Diffusion coefficient of an exclusion process with neighbour-dependent hopping

Each site of an infinite chain is empty (0) or holds a particle (1). Strings of adjacent sites change at these rates:
0100 ⇌ 0010: 4 both ways
0101 ⇌ 0011: 1 both ways
1100 ⇌ 1010: 2 both ways
1101 ⇌ 1011: 1 both ways
In equilibrium the sites are independent, and 0, 1 have probabilities 2/3, 1/3. Particles are conserved, so there is no gap: if nothing else is conserved, hydrodynamics predicts that a wave of small wave number k relaxes at the rate Dk². Bound the Green–Kubo coefficient D.

Bounds are rounded outwards (lower ones down, upper ones up). Percentages come from the printed bounds, and the one after “at least” is rounded down.

The density is 1/3, and the particle number's variance per site is χ = 2/9. By the Varadhan–Spohn formula, Dχ is the infimum of ΣPc(d + δG)². The sum is over the forward moves, of probability P, rate c and particle displacement d, and δG is the change in any weighted count G of local patterns. G = 0 gives Dχ ≤ (8/81)(4) + (4/81) + (4/81)(2) + (2/81) = 46/81, so D ≤ 23/9.

Upper bounds. Let N count a pattern, with * for any site. Scaling one count optimally removes b²/A, where b = ΣPc·d·δG and A = ΣPc·δG². For G = N(11), the flux Pc splits by (d, δG) as (1, −1): 8/81, (1, 0): 34/81, (1, 1): 4/81. The best distinct gains from a pattern of up to 4 sites that contains no 0, alone or less its mirror image:
G | b | A | D ≤
N(11) | −4/81 | 4/27 | 2.482
N(1*1) | 4/81 | 292/729 | 2.529
N(111) | −4/243 | 44/729 | 2.536
N(1*11) | 16/729 | 232/2187 | 2.536
N(11*1) | −16/729 | 8/81 | 2.534
N(1*11) − N(11*1) | 32/729 | 1376/6561 | 2.515
Together, N(11) and N(1*11) − N(11*1) have A = [[972,144], [144,1376]]/6561 and b = (−4/81, 32/729). The weights −A⁻¹b = (47/127, −63/254) remove b·A⁻¹b, and give D ≤ 2.425.

Lower bounds. Take other reversible rates a, of either sign, on the same moves, such that forward minus backward rates in a window equal h(window less its last site) − h(window less its first). Then ΣPa·δG = 0 for every G, and Cauchy–Schwarz gives Dχ ≥ (ΣPad)²/Σ(Pa²/c).
With each rule padded to 4 sites, take a = 9 for 0100→0010, 5 for 0101→0011, 5 for 1100→1010, 1 for 1101→1011. Then h = 9[*1*] − 4[*11] + 4[1*1] − 4[11*], where brackets test a pattern. So Dχ ≥ (38/27)²/(314/81), and D ≥ 361/157.
With each rule padded to 6 sites, take a = 9 for 001000→000100, 8 for 001001→000101, 8 for 101000→100100, 7 for 101001→100101, 4 for 001010→000110, 5 for 001011→000111, 3 for 101010→100110, 4 for 101011→100111, 4 for 011000→010100, 3 for 011001→010101, 5 for 111000→110100, 4 for 111001→110101, 1 for 011010→010110, 2 for 011011→010111, 2 for 111010→110110, 3 for 111011→110111. Then h = 9[**1**] − [**1*1] − 5[**11*] + 2[**111] + [*1**1] + 4[*1*1*] − 2[*1*11] − 5[*11**] + 2[*111*] + [1**1*] − [1*1**] − 2[11*1*] + 2[111**]. So Dχ ≥ (34/27)²/(2204/729), and D ≥ 2.360.

Optimizing over all patterns, or all such rates, within a window:
sites | independent choices of a | D ≥ | D ≤ | seconds
2 | – | – | 2.482 | <0.01
3 | – | – | 2.482 | <0.01
4 | 2 | 2.2999 | 2.424 | <0.01
5 | – | – | 2.4155 | 0.01
6 | 4 | 2.363 | 2.4129 | 0.04
7 | – | – | 2.4122 | 0.1
8 | 10 | 2.4032 | 2.4120 | 0.8
10 | 32 | 2.4089 | – | 1

So 2.4089 ≤ D ≤ 2.4120, a width of 0.13% of the upper bound. The uncorrelated estimate G = 0 is too high by at least 5.9%. With the same rates at other densities (a on 8 sites, G on 7):
density | bound from G = 0 | D ≥ | D ≤
1/19 | 3.743 | 3.721 | 3.722
1/7 | 3.327 | 3.259 | 3.264
3/5 | 1.720 | 1.563 | 1.570
9/11 | 1.248 | 1.173 | 1.175